A moment hierarchy for V₁₉ as a ring of 19 with third-neighbour bonds

All 19 sites are V⁴⁺ (s = 1/2). H = Σ J Sᵢ·Sⱼ over 38 bonds (model values, cm⁻¹):
J = 200 on the path 1–2–…–19, 1–19
J = 120 on 1–4, 1–17, 2–5, 2–18, 3–6, 3–19, 4–7, 5–8, 6–9, 7–10, 8–11, 9–12, 10–13, 11–14, 12–15, 13–16, 14–17, 15–18, 16–19
It has 524,288 states and 38 site symmetries. Enclose its ground-state energy E₀.

Bounds are rounded outwards (lower ones down, upper ones up), and μ is rounded up. Gaps and percentages come from the printed bounds.

Luttinger–Tisza. The matrix J has det(x − J) = (x − 640)(x⁹ + 320x⁸ − 363200x⁷ − 83456000x⁶ + 23208960000x⁵ + 2236416000000x⁴ − 121487360000000x³ − 9118515200000000x² + 112295936000000000x + 4064018432000000000)². Its lowest eigenvalue is about −605.62 (2-fold), so J + μ ⪰ 0 for μ = 605.7. Then H + ½Σ μSᵢ² is a sum of squares, and E₀ ≥ −½Σ μ s(s+1) = −½(19×605.7×0.75) ≥ −4315.7. With s² instead, unentangled states have ⟨H⟩ ≥ −1438.6.

Or split H into solvable pieces and their symmetry images, and add up the minima. S(A) sums the spins on the sites A:
  20 S₁·S(2,4,17,19) ≥ −20×(1/2)×(2 + 1) = −30 [19 images]
  40 S(1,3)·S(2,4,19) ≥ −40×1×(3/2 + 1) = −100 [19 images]
Pairs in several pieces get their full J: 4×40 + 2×20 = 200 on 1–2; 2×40 + 2×20 = 120 on 1–4 (and pairs equivalent by symmetry). So E₀ ≥ −19×30 − 19×100 = −2470. Luttinger–Tisza's optimum would make 40 S(1,3)·S(2,4,19) ≈ −171, below its minimum.

From above, couple spins of sizes a and b to c (a ⊗ b → c), step by step. In a coupled state Sᵢ acts as gᵢS(A) (projection theorem), with g = 1 at first. Joining A to B adds the energy K times the product S(A)·S(B), where K = Σ J gᵢgⱼ over the bonds between them:
  Align S(1,3) to 1: g = 1/2.
  Align S(2,4,19) to 3/2: g = 1/3.
  Align S(5,7) to 1: g = 1/2.
  Align S(6,8) to 1: g = 1/2.
  Align S(10,12) to 1: g = 1/2.
  Align S(11,13) to 1: g = 1/2.
  Align S(14,16,18) to 3/2: g = 1/3.
  Align S(15,17) to 1: g = 1/2.
  S(1,3) with S(2,4,19), 1 ⊗ 3/2 → 1/2: product (0.75 − 2 − 3.75)/2 = −2.5, K = 4×200×(1/3)×(1/2) + 2×120×(1/3)×(1/2) = 520/3, energy −1300/3; g scales by (2 − 2.5)/0.75 = −2/3 and 5/3.
  S(1,2,3,4,19) with S(6,8), 1/2 ⊗ 1 → 3/2: product (3.75 − 0.75 − 2)/2 = 0.5, K = 120×(−1/3)×(1/2) = −20, energy −10; g scales by (0.75 + 0.5)/3.75 = 1/3 and 2/3.
  S(14,16,18) with S(15,17), 3/2 ⊗ 1 → 1/2: product (0.75 − 3.75 − 2)/2 = −2.5, K = 4×200×(1/3)×(1/2) + 2×120×(1/3)×(1/2) = 520/3, energy −1300/3; g scales by (3.75 − 2.5)/0.75 = 5/3 and −2/3.
  S(10,12) with S(14…18), 1 ⊗ 1/2 → 3/2: product (3.75 − 2 − 0.75)/2 = 0.5, K = 120×(−1/3)×(1/2) = −20, energy −10; g scales by (2 + 0.5)/3.75 = 2/3 and 1/3.
  S(1,2,3,4,6,8,19) with S(5,7), 3/2 ⊗ 1 → 1/2: product (0.75 − 3.75 − 2)/2 = −2.5, K = 2×120×(5/27)×(1/2) + 200×(5/27)×(1/2) + 3×200×(1/3)×(1/2) + 120×(1/3)×(1/2) = 4340/27, energy −10850/27; g scales by (3.75 − 2.5)/0.75 = 5/3 and −2/3.
  S(10,12,14…18) with S(11,13), 3/2 ⊗ 1 → 1/2: product (0.75 − 3.75 − 2)/2 = −2.5, K = 3×200×(1/3)×(1/2) + 120×(1/3)×(1/2) + 2×120×(5/27)×(1/2) + 200×(5/27)×(1/2) = 4340/27, energy −10850/27; g scales by (3.75 − 2.5)/0.75 = 5/3 and −2/3.
  S(1…8,19) with S(10…18), 1/2 ⊗ 1/2 → 1: product (2 − 0.75 − 0.75)/2 = 0.25, K = 120×(−5/27)×(−5/27) + 2×120×(25/81)×(25/81) + 2×120×(−1/3)×(5/9) + 200×(25/81)×(25/81) = 10400/6561, energy 2600/6561; g scales by 1/2 and 1/2.
  S(1…8,10…19) with S₉, 1 ⊗ 1/2 → 1/2: product (0.75 − 2 − 0.75)/2 = −1, K = 2×120×(5/18) + 2×200×(5/18) = 1600/9, energy −1600/9.
So E₀ ≤ −2×1300/3 − 2×10 − 2×10850/27 + 2600/6561 − 1600/9 < −1867.7, with S = 1/2.

Matrix-product states of spin 1/2 keeping 10, 30, 100 and 248 multiplets (2 s) certify E₀ ≤ −2109.3, −2114.8, −2114.9 and −2114.9. From below, minimize ⟨H⟩ over moments that obey ⟨O†O⟩ ≥ 0 for O in a growing span of operators, and two commutator conditions that any ground state meets. Quadratics are Sᵢ·Sⱼ, Sᵢ×Sⱼ and the symmetric traceless tensors SᵢᵃSⱼᵇ. Gaps are relative to the best trial energy, −2114.9:
  the identity and the 19 spins, which is Luttinger–Tisza with the best μ (9 moments, <0.1 s): E₀ ≥ −4315.1, gap 104%
  + quadratics on the 38 bonds (75 moments, <0.1 s): E₀ ≥ −2241.6, gap 6.0%
  + quadratics on 95 pairs within distance 2 (282 moments, 0.2 s): E₀ ≥ −2227.0, gap 5.3%
  + quadratics on all 171 pairs (369 moments, 0.6 s): E₀ ≥ −2198.2, gap 3.9%
  + ⟨[H, Sᵢ·Sⱼ×Sₖ]⟩ = 0 (369 moments, 0.4 s): E₀ ≥ −2195.2, gap 3.8%
  + ⟨[O†, [H, O]]⟩ ≥ 0 (369 moments, 2 s): E₀ ≥ −2185.9, gap 3.4%
  + Sᵢ(Sⱼ·Sₖ) and Sᵢ·Sⱼ×Sₖ on connected sites (1962 moments, 9 s): E₀ ≥ −2153.6, gap 1.8%
So −113.35 ≤ E₀/19 ≤ −111.31. Entanglement gains at least −1438.6 + 2114.9 = 676.3 cm⁻¹, and the enclosure's width, 38.7, is 5.7% of that.

The quadratics gain 2116.9 in reaching −2198.2. That bound falls to −2222.2 (1% of the gain lost) without Sᵢ·Sⱼ, falls to −2212.7 (under 1% of the gain lost) without Sᵢ×Sⱼ and falls to −2200.1 (under 1% of the gain lost) without the tensors.

Uncertified mean ⟨Sᵢ·Sⱼ⟩ in the last relaxation (trial state in brackets), for 152 of the 171 pairs:
  distance 1: −0.412 (−0.406) on 19 pairs like 1–2, −0.258 (−0.251) on 19 pairs like 1–4
  distance 2: 0.222 (0.221) on 19 pairs like 1–3, 0.159 (0.157) on 19 pairs like 1–5, 0.095 (0.092) on 19 pairs like 1–7
  distance 3: −0.131 (−0.125) on 19 pairs like 1–6, −0.072 (−0.066) on 19 pairs like 1–8
  distance 4: 0.038 (0.037) on 19 pairs like 1–9
The pieces' gap of 17% arises as the trial state's unrounded correlations give 20 S₁·S(2,4,17,19) ≈ −26.3 against −30 and 40 S(1,3)·S(2,4,19) ≈ −85 against −100.

With ⟨H⟩ at most the trial energy, quadratics and commutators certify that in any ground state ⟨Sᵢ·Sⱼ⟩, averaged over the 19 pairs like 1–4, is in [−0.295, −0.211], out of [−0.75, 0.25]. Likewise S(S+1) ≤ 2.3, so the total spin is 1/2.